From DQ towards DQG, one inequality at a time: the cyclobutadiene radical anion (C₄H₄⁻) with C2–H2 and C4–H4 at 1.6 Å, (7e, 7o)

The model geometry is C2h, with these bond lengths in Å: C1–C2, C1–C4, C2–C3, C3–C4 1.45; C1–H1, C3–H3 1.10; C2–H2, C4–H4 1.10. Angles: C4–C1–C2 86°, H1–C1–C2 128°. Dihedrals: C4–C1–C2–C3 0°, H1–C1–C2–C3 about 137°, H2–C2–C1–C4 180°. From there C2–H2 and C4–H4 are set to 1.6 Å, the pieces moving rigidly. H is the Coulomb Hamiltonian of 7 electrons in the 7 natural orbitals of a ²Bg CASSCF/6-31G solution, with 11 inner orbitals (5 ag, 1 bg, 2 au, 3 bu) kept full. This finite model is defined by its integrals in double precision, and its lower bounds say nothing about the continuum.

Orbitals (C2h labels; main atomic weights):
1 (bu): π(C–C); C 2p 99%
2 (ag): σ(C2–H2, C4–H4); H2/H4 1s 46%, C2/C4 2p 36%
3 (au): σ(C2–H2, C4–H4); H2/H4 1s 61%, C2/C4 2p 33%
4 (bg): nonbonding; C2/C4 2p 99%
5 (ag): σ*(C2–H2, C4–H4); H2/H4 1s 54%, C2/C4 2p 24%
6 (au): σ*(C2–H2, C4–H4); C2/C4 2p 48%, H2/H4 1s 39%
7 (bu): π*(C–C); C2/C4 2p 48%, C1/C3 2p 46%

The determinant Φ with occupations |2221000⟩ and unpaired spins up lies at −153.3534 hartree. E is H's lowest doublet eigenvalue, in millihartree (mEh) from there, and −E will be called the correlation energy. Starting from the DQ lower bound, how much does each short violated inequality of type G buy?

Energy bounds are rounded outwards (lower ones down, upper ones up). The gaps and percentages that follow come from the printed numbers.

⟨H⟩ is linear in the one- and two-electron density matrices (the moments), so its minimum under conditions that every state obeys is a lower bound, here certified in interval arithmetic. The minimizing moments are called the optimum. With annihilators a, occupations n = a†a and their total N, ⟨B†B⟩ ≥ 0 for any linear combination B of monomials aa (D), a†a† (Q) or a†a (G). With S_z = S = 1/2, the sum rules are ⟨X(N↑ − 4)⟩ = ⟨X(N↓ − 3)⟩ = ⟨XS₊⟩ = 0 for X = 1 or a†a.

Full CI (196 ²Bg functions) gives a state Ψ with the leading weights |2221000⟩ 0.869, |2111110⟩ 0.033, |1221001⟩ 0.032, |2201200⟩ 0.015, |2021200⟩ 0.0088, |2201020⟩ 0.0067 and occupations 1.948, 1.919, 1.909, 0.998, 0.099, 0.074, 0.054. Ψ proves E ≤ −102.70 and is numerically exact, so a lower bound's gap to that is its own slack. DQ gives E ≥ −805.0, a gap of 684% of the correlation energy, and DQG gives E ≥ −111.61 (8.7%, in 0.5 s). Each step below finds a few monomials that expose a violation in the last optimum, imposes the condition on all their combinations (a small block of its matrix), and minimizes again. Progress is given as a share of the way from DQ to DQG. Moments are uncertified, and those of the DQ optimum include the occupations 1.375, 1.076, 0.955, 0.999, 1.075, 0.895, 0.625.

Step 1. The optimum violates G on orbitals 1 [π(C–C)], 3 [σ(C2–H2, C4–H4)], 4 [nonbonding] and 5 [σ*(C2–H2, C4–H4)]. Take B₁ = a†₅↑a₁↓ and B₂ = a†₃↑a₄↓.
rounded mean of | Ψ | DQ
B₁†B₁ = n₁↓(1−n₅↑) = n₁↓ − n₁↓n₅↑ | 0.913 | 0.100
B₂†B₂ = (1−n₃↑)n₄↓ = n₄↓ − n₃↑n₄↓ | 0.002 | 0.055
B₁†B₂ = a†₁↓a₅↑a†₃↑a₄↓ = −a†₁↓a†₃↑a₅↑a₄↓ | 0.017 | −0.283
In the last column the cross term's size exceeds the Cauchy–Schwarz limit √(0.100×0.055) = 0.074. For B = B₁ + B₂, ⟨B†B⟩ = 0.100 + 0.055 − 2×0.283 = −0.411, against 0.949 in Ψ. Then E ≥ −803.1, up by 1.9, and 0.3% of the way.

Step 2. The optimum violates G on orbitals 2, 3 [σ(C2–H2, C4–H4)], 4 [nonbonding] and 7 [π*(C–C)]. Take B₁ = a†₇↑a₂↓ and B₂ = a†₄↑a₃↓.
rounded mean of | Ψ | after step 1
B₁†B₁ = n₂↓(1−n₇↑) = n₂↓ − n₂↓n₇↑ | 0.921 | 0.256
B₂†B₂ = n₃↓(1−n₄↑) = n₃↓ − n₃↓n₄↑ | 0.029 | 0.094
B₁†B₂ = a†₂↓a₇↑a†₄↑a₃↓ = −a†₂↓a†₄↑a₇↑a₃↓ | 0.001 | 0.375
In the last column the cross term's size exceeds the Cauchy–Schwarz limit √(0.256×0.094) = 0.155. For B = B₁ − B₂, ⟨B†B⟩ = 0.256 + 0.094 − 2×0.375 = −0.400, against 0.948 in Ψ. Then E ≥ −801.5, up by 1.6, and 0.5% of the way.

Step 3. The optimum violates G on orbitals 1 [π(C–C)], 2, 3 [σ(C2–H2, C4–H4)] and 4 [nonbonding]. Take B₁ = a†₃↑a₄↓ and B₂ = a†₂↑a₁↓.
rounded mean of | Ψ | after step 2
B₁†B₁ = (1−n₃↑)n₄↓ = n₄↓ − n₃↑n₄↓ | 0.002 | 0.193
B₂†B₂ = n₁↓(1−n₂↑) = n₁↓ − n₁↓n₂↑ | 0.034 | 0.179
B₁†B₂ = a†₄↓a₃↑a†₂↑a₁↓ = a†₂↑a†₄↓a₃↑a₁↓ | 0.001 | −0.445
In the last column the cross term's size exceeds the Cauchy–Schwarz limit √(0.193×0.179) = 0.186. For B = B₁ + B₂, ⟨B†B⟩ = 0.193 + 0.179 − 2×0.445 = −0.518, against 0.038 in Ψ. Then E ≥ −800.5, up by 1.0, and 0.6% of the way.

Step 4. The optimum violates G on orbitals 1 [π(C–C)], 4 [nonbonding] and 5, 6 [σ*(C2–H2, C4–H4)]. Take B₁ = a†₆↑a₁↓ and B₂ = a†₅↑a₄↓.
rounded mean of | Ψ | after step 3
B₁†B₁ = n₁↓(1−n₆↑) = n₁↓ − n₁↓n₆↑ | 0.926 | 0.155
B₂†B₂ = n₄↓(1−n₅↑) = n₄↓ − n₄↓n₅↑ | 0.027 | −0.029
B₁†B₂ = a†₁↓a₆↑a†₅↑a₄↓ = −a†₁↓a†₅↑a₆↑a₄↓ | −0.002 | −0.302
The last column's −0.029 for B₂ is already impossible, and the cross term makes it worse. For B = B₁ + B₂, ⟨B†B⟩ = 0.155 − 0.029 − 2×0.302 = −0.478, against 0.949 in Ψ. Then E ≥ −798.0, up by 2.5, and 1.0% of the way.

Step 5. The optimum violates G on orbitals 5, 6 [σ*(C2–H2, C4–H4)]. Take B₁ = a†₆↑a₅↑ and B₂ = a†₅↓a₆↓.
rounded mean of | Ψ | after step 4
B₁†B₁ = n₅↑(1−n₆↑) = n₅↑ − n₅↑n₆↑ | 0.049 | 0.346
B₂†B₂ = (1−n₅↓)n₆↓ = n₆↓ − n₅↓n₆↓ | 0.033 | 0.172
B₁†B₂ = a†₅↑a₆↑a†₅↓a₆↓ = a†₅↑a†₅↓a₆↓a₆↑ | 0.018 | −0.395
In the last column the cross term's size exceeds the Cauchy–Schwarz limit √(0.346×0.172) = 0.244. For B = B₁ + B₂, ⟨B†B⟩ = 0.346 + 0.172 − 2×0.395 = −0.272, against 0.118 in Ψ. Then E ≥ −797.9, up by 0.1, and 1.0% of the way.

Step 6. The optimum violates G on orbitals 2, 3 [σ(C2–H2, C4–H4)] and 5, 6 [σ*(C2–H2, C4–H4)]. Take B₁ = a†₃↓a₂↓, B₂ = a†₅↓a₆↓ and B₃ = a†₂↑a₃↑.
rounded mean of | Ψ | after step 5
B₁†B₁ = n₂↓(1−n₃↓) = n₂↓ − n₂↓n₃↓ | 0.045 | 0.311
B₂†B₂ = (1−n₅↓)n₆↓ = n₆↓ − n₅↓n₆↓ | 0.033 | 0.251
B₃†B₃ = (1−n₂↑)n₃↑ = n₃↑ − n₂↑n₃↑ | 0.035 | 0.192
B₁†B₂ = a†₂↓a₃↓a†₅↓a₆↓ = a†₂↓a†₅↓a₆↓a₃↓ | −0.019 | −0.264
B₁†B₃ = a†₂↓a₃↓a†₂↑a₃↑ = a†₂↑a†₂↓a₃↓a₃↑ | 0.018 | −0.265
B₂†B₃ = a†₆↓a₅↓a†₂↑a₃↑ = a†₂↑a†₆↓a₅↓a₃↑ | −0.016 | −0.268
For B = B₁ + B₂ + B₃, the last column gives ⟨B†B⟩ = 0.311 + 0.251 + 0.192 − 2×0.264 − 2×0.265 − 2×0.268 = −0.840, against 0.079 in Ψ. Then E ≥ −795.2, up by 2.7, and 1.4% of the way.

Step 7. The optimum violates G on orbitals 2, 3 [σ(C2–H2, C4–H4)], 4 [nonbonding], 5, 6 [σ*(C2–H2, C4–H4)] and 7 [π*(C–C)]. Take B₁ = a†₇↑a₄↑, B₂ = a†₃↑a₂↑ and B₃ = a†₅↓a₆↓.
rounded mean of | Ψ | after step 6
B₁†B₁ = n₄↑(1−n₇↑) = n₄↑ − n₄↑n₇↑ | 0.952 | 0.468
B₂†B₂ = n₂↑(1−n₃↑) = n₂↑ − n₂↑n₃↑ | 0.042 | 0.431
B₃†B₃ = (1−n₅↓)n₆↓ = n₆↓ − n₅↓n₆↓ | 0.033 | 0.280
B₁†B₂ = a†₄↑a₇↑a†₃↑a₂↑ = a†₃↑a†₄↑a₇↑a₂↑ | 0.000 | −0.284
B₁†B₃ = a†₄↑a₇↑a†₅↓a₆↓ = −a†₄↑a†₅↓a₇↑a₆↓ | 0.001 | −0.298
B₂†B₃ = a†₂↑a₃↑a†₅↓a₆↓ = a†₂↑a†₅↓a₆↓a₃↑ | −0.020 | −0.406
For B = B₁ + B₂ + B₃, the last column gives ⟨B†B⟩ = 0.468 + 0.431 + 0.280 − 2×0.284 − 2×0.298 − 2×0.406 = −0.797, against 0.989 in Ψ. Then E ≥ −794.2, up by 1.0, and 1.6% of the way.

Step 8. The optimum violates G on orbitals 1 [π(C–C)], 2, 3 [σ(C2–H2, C4–H4)], 4 [nonbonding] and 5, 6 [σ*(C2–H2, C4–H4)]. Take B₁ = a†₁↓a₄↓, B₂ = a†₃↓a₂↓ and B₃ = a†₆↑a₅↑.
rounded mean of | Ψ | after step 7
B₁†B₁ = (1−n₁↓)n₄↓ = n₄↓ − n₁↓n₄↓ | 0.025 | 0.442
B₂†B₂ = n₂↓(1−n₃↓) = n₂↓ − n₂↓n₃↓ | 0.045 | 0.279
B₃†B₃ = n₅↑(1−n₆↑) = n₅↑ − n₅↑n₆↑ | 0.049 | 0.240
B₁†B₂ = a†₄↓a₁↓a†₃↓a₂↓ = −a†₃↓a†₄↓a₂↓a₁↓ | 0.000 | 0.258
B₁†B₃ = a†₄↓a₁↓a†₆↑a₅↑ = a†₄↓a†₆↑a₅↑a₁↓ | 0.002 | 0.279
B₂†B₃ = a†₂↓a₃↓a†₆↑a₅↑ = a†₂↓a†₆↑a₅↑a₃↓ | −0.019 | −0.307
For B = B₁ − B₂ − B₃, the last column gives ⟨B†B⟩ = 0.442 + 0.279 + 0.240 − 2×0.258 − 2×0.279 − 2×0.307 = −0.727, against 0.077 in Ψ. Then E ≥ −793.8, up by 0.4, and 1.6% of the way.

Step 9. The optimum violates G on orbitals 2, 3 [σ(C2–H2, C4–H4)], 4 [nonbonding], 5 [σ*(C2–H2, C4–H4)] and 7 [π*(C–C)]. Take B₁ = a†₄↓a₂↓, B₂ = a†₄↓a₅↓ and B₃ = a†₇↑a₃↑.
rounded mean of | Ψ | after step 8
B₁†B₁ = n₂↓(1−n₄↓) = n₂↓ − n₂↓n₄↓ | 0.929 | 0.253
B₂†B₂ = (1−n₄↓)n₅↓ = n₅↓ − n₄↓n₅↓ | 0.046 | 0.234
B₃†B₃ = n₃↑(1−n₇↑) = n₃↑ − n₃↑n₇↑ | 0.918 | 0.087
B₁†B₂ = (1 − n₄↓)a†₂↓a₅↓ | 0.037 | −0.309
B₁†B₃ = a†₂↓a₄↓a†₇↑a₃↑ = −a†₂↓a†₇↑a₄↓a₃↑ | 0.000 | −0.145
B₂†B₃ = a†₅↓a₄↓a†₇↑a₃↑ = −a†₅↓a†₇↑a₄↓a₃↑ | 0.000 | −0.186
For B = B₁ + B₂ + B₃, the last column gives ⟨B†B⟩ = 0.253 + 0.234 + 0.087 − 2×0.309 − 2×0.145 − 2×0.186 = −0.706, against 1.967 in Ψ. Then E ≥ −793.4, up by 0.4, and 1.7% of the way.

Step 10. The optimum violates G on orbitals 1 [π(C–C)], 4 [nonbonding] and 5, 6 [σ*(C2–H2, C4–H4)]. Take B₁ = a†₆↑a₅↑, B₂ = a†₄↓a₁↓ and B₃ = a†₅↓a₆↓.
rounded mean of | Ψ | after step 9
B₁†B₁ = n₅↑(1−n₆↑) = n₅↑ − n₅↑n₆↑ | 0.049 | 0.460
B₂†B₂ = n₁↓(1−n₄↓) = n₁↓ − n₁↓n₄↓ | 0.954 | 0.451
B₃†B₃ = (1−n₅↓)n₆↓ = n₆↓ − n₅↓n₆↓ | 0.033 | 0.311
B₁†B₂ = a†₅↑a₆↑a†₄↓a₁↓ = a†₄↓a†₅↑a₆↑a₁↓ | 0.001 | 0.246
B₁†B₃ = a†₅↑a₆↑a†₅↓a₆↓ = a†₅↑a†₅↓a₆↓a₆↑ | 0.018 | −0.362
B₂†B₃ = a†₁↓a₄↓a†₅↓a₆↓ = a†₁↓a†₅↓a₆↓a₄↓ | 0.000 | 0.347
For B = B₁ − B₂ + B₃, the last column gives ⟨B†B⟩ = 0.460 + 0.451 + 0.311 − 2×0.246 − 2×0.362 − 2×0.347 = −0.688, against 1.070 in Ψ. Then E ≥ −791.6, up by 1.8, and 1.9% of the way.

Some later steps, taken in the same way:
step | type | the block's lowest eigenvalue | E ≥ | of the way | gap over −E
15 | G | −0.18 | −783.7 | 3.1% | 663%
20 | G | −0.21 | −771.3 | 4.9% | 651%
30 | G | −0.11 | −754.9 | 7.2% | 635%
40 | G | −0.093 | −741.8 | 9.1% | 622%

At step 10, withdrawing the block of step 1, 2, 3, 4, 5, 6, 7, 8, 9 or 10 would cost 0.5, 0.1, 7.2, 1.6, under 0.1, 4.1, 1.1, 1.8, 1.7 or 1.8 mEh. After step 40, the whole matrix still has an eigenvalue of −1.9 in G.